Certifying the spin gap of p-quaterphenyl in the Pariser–Parr–Pople model

The molecule is C₂₄H₁₈, with the SMILES c1ccc(-c2ccc(-c3ccc(-c4ccccc4)cc3)cc2)cc1. Its 24 carbons, numbered in that order, have one π orbital each, and the 27 bonds are 1–2–…–18, 19–20, 21–22, 23–24, 1–24, 4–23, 5–22, 8–21, 9–20, 12–19 and 13–18. The Hamiltonian is H = −t Σ hᵢⱼ + U Σ nᵢ↑nᵢ↓ + Σ Vᵢⱼ(nᵢ − 1)(nⱼ − 1), where hᵢⱼ = Σσ (c†ᵢσ cⱼσ + h.c.) hops along a bond. Here t = 2.4 eV and U = 11.13 eV. The geometry is idealized as flat, with bonds of 1.4 Å, regular rings and radial bonds from the rings; 3–4–5–6, 7–8–9–20 and 11–12–13–18 are trans. The last sum has each pair of atoms once. At r Å apart, Vᵢⱼ is the Mataga–Nishimoto form U/(1 + Ur/14.4) rounded to 0.01 eV, which at the shortest distances gives 5.35 eV at 1.40 Å, 3.87 eV at 2.425 Å and 3.52 eV at 2.80 Å.

For 24 π electrons in this finite lattice model, E(M) is the lowest energy with Sᶻ = M, that is, with total spin at least M. Is the ground state a singlet, and by what margin?

Bounds are rounded outwards (lower ones down, upper ones up). Gaps and ratios come from the rounded numbers.

The Hückel levels are ±5.700, ±5.423, ±4.972, ±4.367, ±3.637, ±2.820, ±2.400 (four times), ±1.988 and ±1.287 eV, so 24 free electrons close a shell below a gap of 2.574 eV. Atoms 1, 3, 5, 7, 9, 11, 13, 15, 17, 19, 21 and 23 form one sublattice, against 12 in the other, so Ovchinnikov's rule suggests S = 0.

Free electrons have −79.59 eV at M = 0 and −77.01 eV at M = 1. With the interaction, matrix-product states of bond dimension 200 give E(0) ≤ −49.300 eV and E(1) ≤ −47.278 eV.

The trial states suggest Δ = E(1) − E(0) ≈ 2.022 eV, but a positive lower bound on Δ needs a lower bound on E(1) above −49.300 eV. We minimize ⟨H⟩ over moments for which ⟨A†B⟩ is a positive semidefinite matrix, and verify the dual solution in interval arithmetic. The sector enters as ⟨A†Z⟩ = 0 for Z = Σnᵢ − 24 and, for M = 1, the total Sᶻ − 1. Moments are averaged over particle–hole conjugation and the four permutations of the atoms that preserve H. Rung 0 draws A and B from 1, cᵢσ, nᵢ, nᵢ↑nᵢ↓, cᵢ↑cᵢ↓ and the spins Sᵢ, and each later rung adds a family, all together with adjoints, spin-rotated images and i ↔ j.

rung | added | moments | seconds | E(0) ≥ | E(1) ≥ | Δ ≥ | Δ ≤
0 | – | 390 and 672 | 0.8 | −79.589 | −77.015 | −27.715 | 32.311
1 | nᵢ↓cᵢ↑ on the 24 atoms | 508 and 908 | 1.2 | −57.737 | −56.617 | −7.317 | 10.459
2 | c†ᵢσ cⱼσ′ and cᵢσ cⱼσ′ on the 27 bonds | 1216 and 2500 | 17 | −53.362 | −52.033 | −2.733 | 6.084
3 | Sᶻᵢcⱼ↑ + S⁻ᵢcⱼ↓ on the 27 bonds | 1694 and 3449 | 33 | −51.632 | −50.379 | −1.079 | 4.354

No rung proves Δ > 0: the last leaves 3.101 eV between the bounds on E(1), which is 1.5 times the expected gap. The differences of each rung's two lower bounds, 1.120, 1.329 and 1.253 eV from rung 1 on, are only estimates. At rung 1, a rotation-invariant mixture with only ⟨S²⟩ ≥ 2 has 508 moments and gives E(1) ≥ −57.737 eV, a loss of 1.120 eV.

Some uncertified moments at rung 3, beside the symmetry-averaged trial states', are:

moment | M = 0, optimum | M = 0, trial | M = 1, optimum | M = 1, trial
⟨Sᶻ₁⟩ | 0.000 | 0.000 | 0.065 | 0.062
⟨Sᶻ₂⟩ | 0.000 | 0.000 | 0.012 | −0.016
⟨Sᶻ₃⟩ | 0.000 | 0.000 | 0.056 | 0.057
⟨Sᶻ₄⟩ | 0.000 | 0.000 | 0.025 | −0.004
⟨Sᶻ₅⟩ | 0.000 | 0.000 | 0.066 | 0.118
⟨Sᶻ₆⟩ | 0.000 | 0.000 | 0.034 | 0.016
⟨Sᶻ₇⟩ | 0.000 | 0.000 | 0.042 | 0.068
⟨Sᶻ₈⟩ | 0.000 | 0.000 | 0.056 | 0.075
⟨h₁₂⟩ | 1.204 | 1.213 | 1.153 | 1.168
⟨h₂₃⟩ | 1.240 | 1.233 | 1.231 | 1.248
⟨h₃₄⟩ | 1.133 | 1.159 | 1.052 | 1.057
⟨h₄₅⟩ | 0.745 | 0.631 | 0.841 | 0.806
⟨h₅₆⟩ | 1.119 | 1.151 | 1.020 | 0.949
⟨h₆₇⟩ | 1.269 | 1.247 | 1.283 | 1.317
⟨h₇₈⟩ | 1.115 | 1.150 | 1.014 | 0.902
⟨h₈₉⟩ | 0.759 | 0.637 | 0.868 | 0.947

For the plain Hubbard model on the same graph, in units of t, the first rungs give these lower bounds on Δ.

model | E(0) ≤ | E(1) ≤ | difference | rung 1 | rung 2
Hubbard, U = 1t | −27.546 | −26.541 | 1.005 | 0.472 | 0.489
Hubbard, U = 2t | −22.718 | −21.828 | 0.890 | −0.441 | −0.400
Hubbard, U = 4t | −15.526 | −14.975 | 0.551 | −1.896 | −1.852